Electron capture from hydrogen (n = 2) into B⁴⁺ (n = 8)

An electron in ℝ³ has H = −½Δ − 5/r_A − 1/r_B in atomic units, with A and B fixed R apart. In ξ = (r_A+r_B)/R and η = (r_B−r_A)/R, the level 8kπ of BH⁵⁺ has axial angular momentum m = 1, no node in ξ and 6 nodes in η, and 9lπ has one more in η (the names are those of the united atom). How close do their energies E come for 40 ≤ R ≤ 60?

Bounds are rounded outwards (lower ones down, upper ones up). Percentages and the tables' bounds on the gap come from the printed numbers.

A's n = 8 parabolic state with n₁ = 0, n₂ = 6 has E ≈ −25/128 − 1/R − 72/(5R²) − 4896/(25R³), and B's n = 2 state with n₂ = 0 has E ≈ −1/8 − 5/R + 30/R³. To order 1/R these uncertified curves meet at 4/(9/128) = 56.9, and with all their terms at 51.7. Their combinations have 6 + 0 = 6 or 7 nodes in η.

With E = −2p²/R², 2r_Ar_B(H−E) is the sum of X = −∂(ξ²−1)∂ + 1/(ξ²−1) + p²(ξ²−1) − 6Rξ on ξ > 1 and Y = −∂(1−η²)∂ + 1/(1−η²) + p²(1−η²) − 4Rη on |η| < 1. Both levels use X's lowest eigenvalue α, with Y's seventh or eighth β. Those never coincide, so 8kπ and 9lπ can't cross. As α + β grows with p and vanishes at a level, the level is above a trial energy exactly when α + β > 0 there. On Laguerre and Legendre series, X and Y are diagonal plus a sum of squares. Dropping the squares beyond a cut gives exact floors under α and β, and zeroing the coefficients beyond it gives ceilings.
At R = 51.462 and p = 17.154, 8kπ has α ≤ −258.140 and β ≤ 258.137, so α + β ≤ −0.003, and 9lπ has α ≥ −258.141 and β ≥ 258.144, so α + β ≥ 0.003. In Y, 294.3(1−η²) − 205.8η crests at η = −0.35 with the value 330.3, 72.2 above 8kπ's β ≈ 258.1, so the electron has to tunnel from B to A.

At 51.462, cuts at N Laguerre and L Legendre terms give:
N | L | 8kπ | 9lπ | apart by at least | time
2 | 19 | [−0.294, −0.222] | [−0.243, −0.210] | overlap | 10 ms
2 | 21 | [−0.236, −0.222] | [−0.230, −0.218] | overlap | 10 ms
3 | 24 | [−0.22296, −0.22221] | [−0.22228, −0.22206] | overlap | 10 ms
3 | 27 | [−0.222280, −0.222224] | [−0.222252, −0.222212] | overlap | 10 ms
4 | 30 | [−0.2222279, −0.2222276] | [−0.2222161, −0.2222157] | 0.0000115 | 10 ms
5 | 30 | [−0.2222277, −0.2222276] | [−0.2222159, −0.2222157] | 0.0000117 | 10 ms

From 40 to 60 the two trade places. The last column has each one's probability (uncertified) of being on B's side of the crest in Y's potential.
R | 8kπ | 9lπ | gap ≤ | on B
40 | [−0.251, −0.250] | [−0.235, −0.234] | 0.017 | >0.99, 0.01
51.44 | [−0.222265, −0.222264] | [−0.222237, −0.222236] | 2.9×10⁻⁵ | 0.95, 0.05
51.455 | [−0.222238, −0.222237] | [−0.222224, −0.222223] | 1.5×10⁻⁵ | 0.77, 0.23
51.462 | [−0.22222763, −0.22222762] | [−0.22221581, −0.22221580] | 1.19×10⁻⁵ | 0.48, 0.52
51.47 | [−0.222219, −0.222218] | [−0.222204, −0.222203] | 1.6×10⁻⁵ | 0.18, 0.82
51.49 | [−0.222203, −0.222202] | [−0.222168, −0.222167] | 3.6×10⁻⁵ | 0.03, 0.97
60 | [−0.2172, −0.2171] | [−0.2084, −0.2083] | 0.0089 | <0.01, >0.99

A table says nothing between its rows, but the product RE falls as R grows, by the virial theorem. So on a stretch [x, y] the gap is at least (y × 9lπ's floor at y − x × 8kπ's ceiling at x)/y. For instance,
on [57.8, 60], (57.8×0.2182 − 60×0.2084)/60 ≥ 0.00179;
on [56.2, 57.8], (56.2×0.2191 − 57.8×0.2116)/57.8 ≥ 0.00143;
on [55, 56.2], (55×0.2198 − 56.2×0.214)/56.2 ≥ 0.00110;
on [51.4625, 51.4637], (51.4625×0.2222269 − 51.4637×0.2222135)/51.4637 ≥ 8.21×10⁻⁶;
on [51.4613, 51.4625], (51.4613×0.2222285 − 51.4625×0.2222152)/51.4625 ≥ 8.11×10⁻⁶;
on [51.4601, 51.4613], (51.4601×0.2222301 − 51.4613×0.2222168)/51.4613 ≥ 8.11×10⁻⁶;
on [41.4, 44.1], (41.4×0.246 − 44.1×0.229)/44.1 ≥ 0.00193;
on [40, 41.4], (40×0.25 − 41.4×0.233)/41.4 ≥ 0.00854.
61 stretches prove a gap of at least 7.00×10⁻⁶, 96 stretches (2.1 s) prove 1.10×10⁻⁵, and 148 stretches (3.5 s) prove 1.16×10⁻⁵. So the least gap is in [1.16×10⁻⁵, 1.19×10⁻⁵], which fixes it to 2.6%; its top end is 0.0095% of hydrogen's n = 2 binding energy.

The slopes of the two series differ by 4/R² − 28.8/R³ − 678/R⁴ = 0.00120 at R = 51.5. With that, Landau–Zener theory (no bound) gives even odds of capture in one passage at the radial speed π(1.19×10⁻⁵)²/(2 ln 2 × 0.00120) = 2.7×10⁻⁷.